A two-electron InN quantum dot in a magnetic field

Two electrons move in a continuous plane with ħω₀ = 1 meV of parabolic confinement and a perpendicular field of 0.6 T. InN is modelled by one band with m* = 0.07, dielectric constant 15 and |g*| = 1.7, taking 1 hartree = 27211.4 meV and μ_B = 0.057884 meV/T as exact. Is the ground state a singlet or a triplet?

Bounds on ε, on energies and on the fields at which levels change order are rounded outwards (lower ones down, upper ones up). Percentages come from the printed bounds.

In meV, ½ħω_c = 0.057884 × 0.6/0.07 = 0.496149, ħω = √(1² + 0.496149²) = 1.11632, and the effective hartree is 27211.4 × 0.07/15² = 8.46577. So the relative motion is p² + r²/4 + λ/r with λ = √(8.46577/1.11632) = 2.75384. If λ/r raises its lowest level of angular momentum m by ε, the energy is 1.11632(2 + m + ε) − 0.496149m, less 1.7 × 0.057884 × 0.6 = 0.059042 for the triplets of odd m. Only m ≥ 0 can win.

In the free state, Bazley gives ε ≥ min(λ/⟨r⟩, 2), and first order ε ≤ λ⟨r⟩/(2m + 1). The tangent 1/r ≥ 3/2a − r²/2a³ leaves an oscillator.
m | ⟨r⟩ | Bazley | a | tangent | first order
0 | √(π/2) | 2.000 | 2 | 2.0654 + 1(√0.3115 − 1), so 1.623 | 3.452
1 | (3/2)√(π/2) | 1.464 | 2.3 | 1.7960 + 2(√0.5473 − 1), so 1.275 | 1.726
2 | (15/8)√(π/2) | 1.171 | 2.7 | 1.5299 + 3(√0.7202 − 1), so 1.075 | 1.295

Now let f be that state times n powers of r. Rayleigh–Ritz gives upper bounds, and the inner projection λ/r ≥ λ|g⟩⟨g|r|g⟩⁻¹⟨g|, on the functions g = (free Hamiltonian − energy)f, gives lower ones.
m | at λ = 0 | simple bounds | n = 8
0 | 2.233 | [4.465, 6.087] | [4.66482, 4.66483]
1 | 2.794 | [4.428, 4.721] | [4.49688, 4.49689]
2 | 3.473 | [4.780, 4.919] | [4.83327, 4.83328]
The tangent at a = 3 puts m = 3 above 5.089 even with the Zeeman term, and rises by about 0.50 for each further m. So the ground state is the m = 1 triplet, with the m = 0 singlet 0.16793 to 0.16795 meV higher. Of the listed m, the simple bounds would leave m = 0 and 1 open.

The first five m have these energies at other fields, where a higher m may lie lower.
B (T) | ħω | λ | m = 0 | m = 1 | m = 2 | m = 3 | m = 4
0 | √(1 + 0²) = 1.000 | 2.910 | [4.267, 4.268] | [4.602, 4.603] | [5.283, 5.284] | [6.096, 6.097] | [6.970, 6.971]
0.15 | √(1 + 0.124037²) = 1.00766 | 2.899 | [4.293, 4.294] | [4.493, 4.494] | [5.071, 5.072] | [5.751, 5.752] | [6.524, 6.525]
0.3 | √(1 + 0.24807²) = 1.0303 | 2.866 | [4.371, 4.372] | [4.442, 4.443] | [4.928, 4.929] | [5.490, 5.491] | [6.175, 6.176]
0.9 | √(1 + 0.7442²) = 1.247 | 2.606 | [5.101, 5.102] | [4.716, 4.717] | [4.939, 4.940] | [5.139, 5.140] | [5.589, 5.590]
1.2 | √(1 + 0.9923²) = 1.409 | 2.451 | [5.636, 5.637] | [5.051, 5.052] | [5.188, 5.189] | [5.257, 5.258] | [5.640, 5.641]
1.8 | √(1 + 1.488²) = 1.793 | 2.173 | [6.868, 6.869] | [5.922, 5.923] | [5.940, 5.941] | [5.805, 5.806] | [6.113, 6.114]

These selected pairs of levels provably change order:
m | n | between (T) | width/upper end | time
0 and 1 | 2 | 0.31 and 0.64 | 52% | 0.33 s
0 and 1 | 3 | 0.38582 and 0.38611 | 0.075% | 0.24 s
0 and 1 | 4 | 0.38592 and 0.38594 | 0.0052% | 0.22 s
1 and 3 | 8 | 1.55594 and 1.55595 | 0.00064% | 0.24 s
1 and 2 | 8 | 1.92367 and 1.92368 | 0.00052% | 0.23 s